What does it cost to align the spins of Ag⁹⁺?

Ag⁹⁺ (strontium-like silver) has 38 electrons and a fixed nucleus, with H = Σᵢ(−½∇ᵢ² − 47/rᵢ) + W (continuum, nonrelativistic, atomic units), where W sums 1/rᵢⱼ over 703 pairs. Bound the lowest energy E(S) at total spin S = 0, 3, 6, 9, 11, 14, 18 and 19, and compare it with the ground state's, E₀.

Bounds, including those on the percentage cost of full polarization, are rounded outwards (lower ones down, upper ones up). Gaps and percentages come from the printed numbers.

The Hartree–Fock determinant [Kr] 4d² ³F gives E₀ ≤ −5174. A multiplet of spin S or more has a component with 19 + S electrons up and 19 − S down, which fill levels separately. Without W, shell n holds n² of each at −1104.5/n²:

S | up, by shell | down, by shell | Σ 1/(2n²) | E(S) ≥
0 | 1 + 4 + 9 + 5 | 1 + 4 + 9 + 5 | 53/16 | −7318
3 | 1 + 4 + 9 + 8 | 1 + 4 + 9 + 2 | 53/16 | −7318
6 | 1 + 4 + 9 + 11 | 1 + 4 + 8 | 947/288 | −7264
9 | 1 + 4 + 9 + 14 | 1 + 4 + 5 | 463/144 | −7103
11 | 1 + 4 + 9 + 16 | 1 + 4 + 3 | 19/6 | −6996
14 | 1 + 4 + 9 + 16 + 3 | 1 + 4 | 153/50 | −6760
18 | 1 + 4 + 9 + 16 + 7 | 1 | 66/25 | −5832
19 | 1 + 4 + 9 + 16 + 8 | 0 | 54/25 | −4772

This already excludes S = 19 for the ground state. Smearing the 38 electrons to Gaussians of width s lowers their repulsion, and their difference from a screening charge (charges q shaped like exp(−r²/a²)) has a positive Coulomb energy. Dropping that square gives Onsager's inequality W ≥ Σᵢu(rᵢ) − D, with u(r) = maxₛ[Σq erf(r/√(a² + s²))/r − 1/(√(2π)s)] and D = ΣΣqq′/√(π(a² + a′²)). That leaves independent electrons, whose lowest levels we add up. In −½∇² − 47/r + u with no condition on the spin, (q, a) = (1.8, 0.032), (6.1, 0.095), (16.9, 0.27), (13.1, 0.76) gives D ≤ 1827.44 and, per electron, the lower bounds 1s² −922.61, 2s² −141.66, 2p⁶ −133.32, 3s² −32.46, 3p⁶ −28.94, 3d¹⁰ −22.24, 4s² −10.10, 4p⁶ −8.85, 4d² −6.68, so E₀ ≥ −3476.08 − 1827.44 ≥ −5304.

Refitting the screening for each S, and taking a determinant of that spin, brackets each excitation energy:

S | determinant | E(S) ≤ | E(S) ≥ | E(S) − E₀
0 | [Kr] 4d² | −5174 | −5304 | 0 to 130
3 | [Ar] 3d¹⁰ 4s² 4p⁴ 4d⁴ | −5170 | −5300 | 0 to 134
6 | [Ar] 3d⁹ 4s 4p³ 4d⁵ 4f 5s | −5147 | −5273 | 0 to 157
9 | [Ar] 3d⁶ 4s 4p³ 4d⁵ 4f⁵ | −5092 | −5213 | 0 to 212
11 | [Ne] 3s² 3p⁵ 3d⁵ 4s 4p³ 4d⁵ 4f⁷ | −5046 | −5162 | 12 to 258
14 | [Ne] 3s 3p³ 3d⁵ 4s 4p³ 4d⁵ 4f⁷ 5s 5p² | −4959 | −5066 | 108 to 345
18 | 1s² 2s 2p³ 3s 3p³ 3d⁵ 4s 4p³ 4d⁵ 4f⁷ 5s 5p³ 5d³ | −4372 | −4451 | 723 to 932
19 | 1s 2s 2p³ 3s 3p³ 3d⁵ 4s 4p³ 4d⁵ 4f⁷ 5s 5p³ 5d⁴ | −3418 | −3480 | 1694 to 1886

Here are the certificates for four of these rows. For S = 9, (q, a) = (1.8, 0.032), (6.4, 0.096), (13.6, 0.27), (16, 0.76) and D ≤ 1689.06 (the unrounded sum of self-energies near 40.4, 170, 273, 134 and cross terms near 128, 102, 42.7, 343, 151, 304). For S = 11, (q, a) = (1.8, 0.032), (6.6, 0.097), (11.7, 0.27), (17.6, 0.74) and D ≤ 1630.02 (the unrounded sum of self-energies near 40.4, 179, 202, 167 and cross terms near 131, 87.4, 48.3, 304, 176, 295). For S = 18, (q, a) = (2.4, 0.039), (6.1, 0.14), (16.2, 0.43), (13.2, 1.1) and D ≤ 1252.21 (the unrounded sum of self-energies near 58.9, 106, 243, 63.2 and cross terms near 114, 102, 32.5, 247, 81.9, 204). For S = 19, (q, a) = (2.2, 0.056), (7.1, 0.17), (15.9, 0.47), (12.6, 1.1) and D ≤ 1169.75 (the unrounded sum of self-energies near 34.5, 118, 215, 57.6 and cross terms near 98.5, 83.4, 28.4, 255, 90.7, 189). Lower bounds on the filled levels:

subshell | S = 9 | S = 11 | S = 18 | S = 19
1s | 1↑ 1↓ −929.29 | 1↑ 1↓ −932.53 | 1↑ 1↓ −966.90 | 1↑ −985.01
2s | 1↑ 1↓ −147.83 | 1↑ 1↓ −150.70 | 1↑ −171.99 | 1↑ −177.77
2p | 3↑ 3↓ −139.63 | 3↑ 3↓ −142.59 | 3↑ −166.21 | 3↑ −173.32
3s | 1↑ 1↓ −36.07 | 1↑ 1↓ −37.68 | 1↑ −47.23 | 1↑ −49.05
3p | 3↑ 3↓ −32.68 | 3↑ 2↓ −34.36 | 3↑ −44.56 | 3↑ −46.63
3d | 5↑ 1↓ −26.41 | 5↑ −28.31 | 5↑ −39.75 | 5↑ −41.83
4s | 1↑ −11.19 | 1↑ −11.64 | 1↑ −15.27 | 1↑ −15.80
4p | 3↑ −9.91 | 3↑ −10.36 | 3↑ −14.03 | 3↑ −14.62
4d | 5↑ −7.66 | 5↑ −8.09 | 5↑ −11.78 | 5↑ −12.33
4f | 5↑ −5.01 | 7↑ −5.37 | 7↑ −8.69 | 7↑ −9.13
5s | empty | empty | 1↑ −6.16 | 1↑ −6.33
5p | empty | empty | 3↑ −5.64 | 3↑ −5.82
5d | empty | empty | 3↑ −4.72 | 4↑ −4.88

So E(9) ≥ −3522.97 − 1689.06 ≥ −5213, E(11) ≥ −3531.47 − 1630.02 ≥ −5162, E(18) ≥ −3198.41 − 1252.21 ≥ −4451 and E(19) ≥ −2309.36 − 1169.75 ≥ −3480. As −5162 > −5174, every ground state of Ag⁹⁺ has S ≤ 10. S = 9 is not excluded: its determinant is 82 above the best one, but its gap is 121. Between neighbouring rows the bounds prove E(14) < E(18) and E(18) < E(19).

Each gap, split by evaluating the steps in the determinant, against its exchange energy X (uncertified):

S | gap | smearing loss | dropped square | the rest | X | gap/X
0 | 130 | 57 | 71 | 2 | 138 | 0.94
3 | 130 | 56 | 71 | 3 | 139 | 0.94
6 | 126 | 54 | 70 | 2 | 137 | 0.92
9 | 121 | 52 | 66 | 3 | 135 | 0.90
11 | 116 | 49 | 64 | 3 | 134 | 0.87
14 | 107 | 45 | 60 | 2 | 133 | 0.80
18 | 79 | 33 | 45 | 1 | 121 | 0.65
19 | 62 | 22 | 38 | 2 | 110 | 0.56

From S = 0 to 19 the antiparallel pairs, which no Fermi hole keeps apart, go from 361 to 0, and the smearing loss from 41% to 20% of X. Full polarization costs between 32.7% and 35.6% of the total binding energy.